Local energies for a lattice exciton on a graph of five sites and seven bonds

The bonds ⟨ij⟩ are 1–2, 1–3, 2–3, 2–4, 2–5, 3–4, 3–5. An electron hops with amplitude −t and a hole with −t′. They have energy U on the same site and V on bonded sites. Enclose the lowest eigenvalue E₀ for
  (a) t = 1; t′ = 1; U = −8; V = 0
  (b) t = 1; t′ = 3; U = −4; V = 0
  (c) t = 1; t′ = 2 on 2–3 and 1 elsewhere; U = −12; V = −1

Bounds are rounded outwards (lower ones down, upper ones up). Percentages come from the rounded numbers as printed.

(a) Let ψ depend on the particles' sites, in the order named. No off-diagonal element is positive, so by Perron–Frobenius some ground state is nonnegative and has every symmetry. Up to the site permutations (1 4 5), (1 4) and (2 3), the amplitudes (with their weights) are ψ₁ on [1,1] (3), ψ₂ on [1,2] (6), ψ₃ on [1,4] (6), ψ₄ on [2,1] (6), ψ₅ on [2,2] (2), ψ₆ on [2,3] (2). The weight w counts the configurations that share an amplitude. H is symmetric for the squared norm Σ wψ², and ⟨H⟩ = Σ wψ(Hψ)/Σ wψ². On the amplitudes, H acts as
  (Hψ)₁ = −8ψ₁ − 2ψ₂ − 2ψ₄
  (Hψ)₂ = −ψ₁ − ψ₂ − 2ψ₃ − ψ₅ − ψ₆
  (Hψ)₃ = −2ψ₂ − 2ψ₄
  (Hψ)₄ = −ψ₁ − 2ψ₃ − ψ₄ − ψ₅ − ψ₆
  (Hψ)₅ = −3ψ₂ − 3ψ₄ − 8ψ₅ − 2ψ₆
  (Hψ)₆ = −3ψ₂ − 3ψ₄ − 2ψ₅
The row sums are −12, −6, −4, −6, −16, −8, so E₀ ≥ −16 (Gershgorin).

For any positive ψ, the lowest level is a weighted average of the entry-by-entry ratios Hψ/ψ, as the overlap of ψ with that nonnegative ground state shows. So the least ratio is a lower bound (Barta), while ⟨H⟩ is an upper bound. ψ = (2, 1, 1, 1, 4, 2) gives Hψ = (−20, −11, −4, −11, −42, −14), with ratios −10, −11, −4, −11, −10.5, −7. The least gives E₀ ≥ −11, and ⟨H⟩ = (−120 − 66 − 24 − 66 − 336 − 56)/(12 + 6 + 6 + 6 + 32 + 8) = −334/35 ≤ −9.5428.

ψ = (4, 2, 1, 2, 9, 3) gives Hψ = (−40, −20, −8, −20, −90, −30), with ratios −10, −10, −8, −10, −10, −10. The least gives E₀ ≥ −10, and ⟨H⟩ = (−480 − 240 − 48 − 240 − 1620 − 180)/(48 + 24 + 6 + 24 + 162 + 18) = −468/47 ≤ −9.9574.

Hence −10 ≤ E₀ ≤ −9.9574, a gap of 2.2% of the trial energy's depth below the best unsymmetrized configuration (at −8). Numerically (uncertified) E₀ ≈ −9.9663, so the lower bound has 79% of the slack.

(b) Now
  (Hψ)₁ = −4ψ₁ − 6ψ₂ − 2ψ₄
  (Hψ)₂ = −3ψ₁ − 3ψ₂ − 6ψ₃ − ψ₅ − ψ₆
  (Hψ)₃ = −6ψ₂ − 2ψ₄
  (Hψ)₄ = −ψ₁ − 2ψ₃ − ψ₄ − 3ψ₅ − 3ψ₆
  (Hψ)₅ = −3ψ₂ − 9ψ₄ − 4ψ₅ − 4ψ₆
  (Hψ)₆ = −3ψ₂ − 9ψ₄ − 4ψ₅
The row sums are −12, −14, −8, −10, −20, −16, so E₀ ≥ −20.

ψ = (3, 3, 2, 3, 6, 5) gives Hψ = (−36, −41, −24, −43, −80, −60), with ratios of about −12, −13.67, −12, −14.33, −13.33, −12. The least gives E₀ ≥ −43/3 ≥ −14.3334, and ⟨H⟩ = (−324 − 738 − 288 − 774 − 960 − 600)/(27 + 54 + 24 + 54 + 72 + 50) = −3684/281 ≤ −13.1103.

ψ = (7, 8, 5, 9, 17, 13) gives Hψ = (−94, −105, −66, −116, −225, −173), with ratios of about −13.43, −13.125, −13.2, −12.89, −13.24, −13.31. The least gives E₀ ≥ −94/7 ≥ −13.4286, and ⟨H⟩ = (−1974 − 5040 − 1980 − 6264 − 7650 − 4498)/(147 + 384 + 150 + 486 + 578 + 338) ≤ −13.1569.

ψ = (32, 35, 22, 38, 73, 56) gives Hψ = (−414, −462, −286, −501, −963, −739), with ratios of about −12.94, −13.2, −13, −13.18, −13.19, −13.20. The least gives E₀ ≥ −66/5 = −13.2, and ⟨H⟩ = (−39744 − 97020 − 37752 − 114228 − 140598 − 82768)/(3072 + 7350 + 2904 + 8664 + 10658 + 6272) ≤ −13.1580.

Hence −13.2 ≤ E₀ ≤ −13.1580, a gap of 0.46% of the trial energy's depth below the best unsymmetrized configuration (at −4). Numerically E₀ ≈ −13.1588, so the lower bound has 98% of the slack.

(c) Now
  (Hψ)₁ = −12ψ₁ − 2ψ₂ − 2ψ₄
  (Hψ)₂ = −ψ₁ − 3ψ₂ − 2ψ₃ − ψ₅ − ψ₆
  (Hψ)₃ = −2ψ₂ − 2ψ₄
  (Hψ)₄ = −ψ₁ − 2ψ₃ − 2ψ₄ − ψ₅ − ψ₆
  (Hψ)₅ = −3ψ₂ − 3ψ₄ − 12ψ₅ − 3ψ₆
  (Hψ)₆ = −3ψ₂ − 3ψ₄ − 3ψ₅ − ψ₆
The row sums are −16, −8, −4, −7, −21, −10, so E₀ ≥ −21.

ψ = (2, 1, 1, 1, 5, 2) gives Hψ = (−28, −14, −4, −13, −72, −23), with ratios −14, −14, −4, −13, −14.4, −11.5. The least gives E₀ ≥ −72/5 = −14.4, and ⟨H⟩ = (−168 − 84 − 24 − 78 − 720 − 92)/(12 + 6 + 6 + 6 + 50 + 8) = −53/4 = −13.25.

ψ = (4, 2, 1, 2, 12, 4) gives Hψ = (−56, −28, −8, −26, −168, −52), with ratios −14, −14, −8, −13, −14, −13. The least gives E₀ ≥ −14, and ⟨H⟩ = (−672 − 336 − 48 − 312 − 4032 − 416)/(48 + 24 + 6 + 24 + 288 + 32) = −2908/211 ≤ −13.7819.

ψ = (27, 13, 4, 12, 81, 25) gives Hψ = (−374, −180, −50, −165, −1122, −343), with ratios of about −13.85, −13.85, −12.5, −13.75, −13.85, −13.72. The least gives E₀ ≥ −374/27 ≥ −13.8519, and ⟨H⟩ = (−30294 − 14040 − 1200 − 11880 − 181764 − 17150)/(2187 + 1014 + 96 + 864 + 13122 + 1250) ≤ −13.8308.

Hence −13.8519 ≤ E₀ ≤ −13.8308, a gap of 1.2% of the trial energy's depth below the best unsymmetrized configuration (at −12). Numerically E₀ ≈ −13.8318, so the lower bound has 95% of the slack.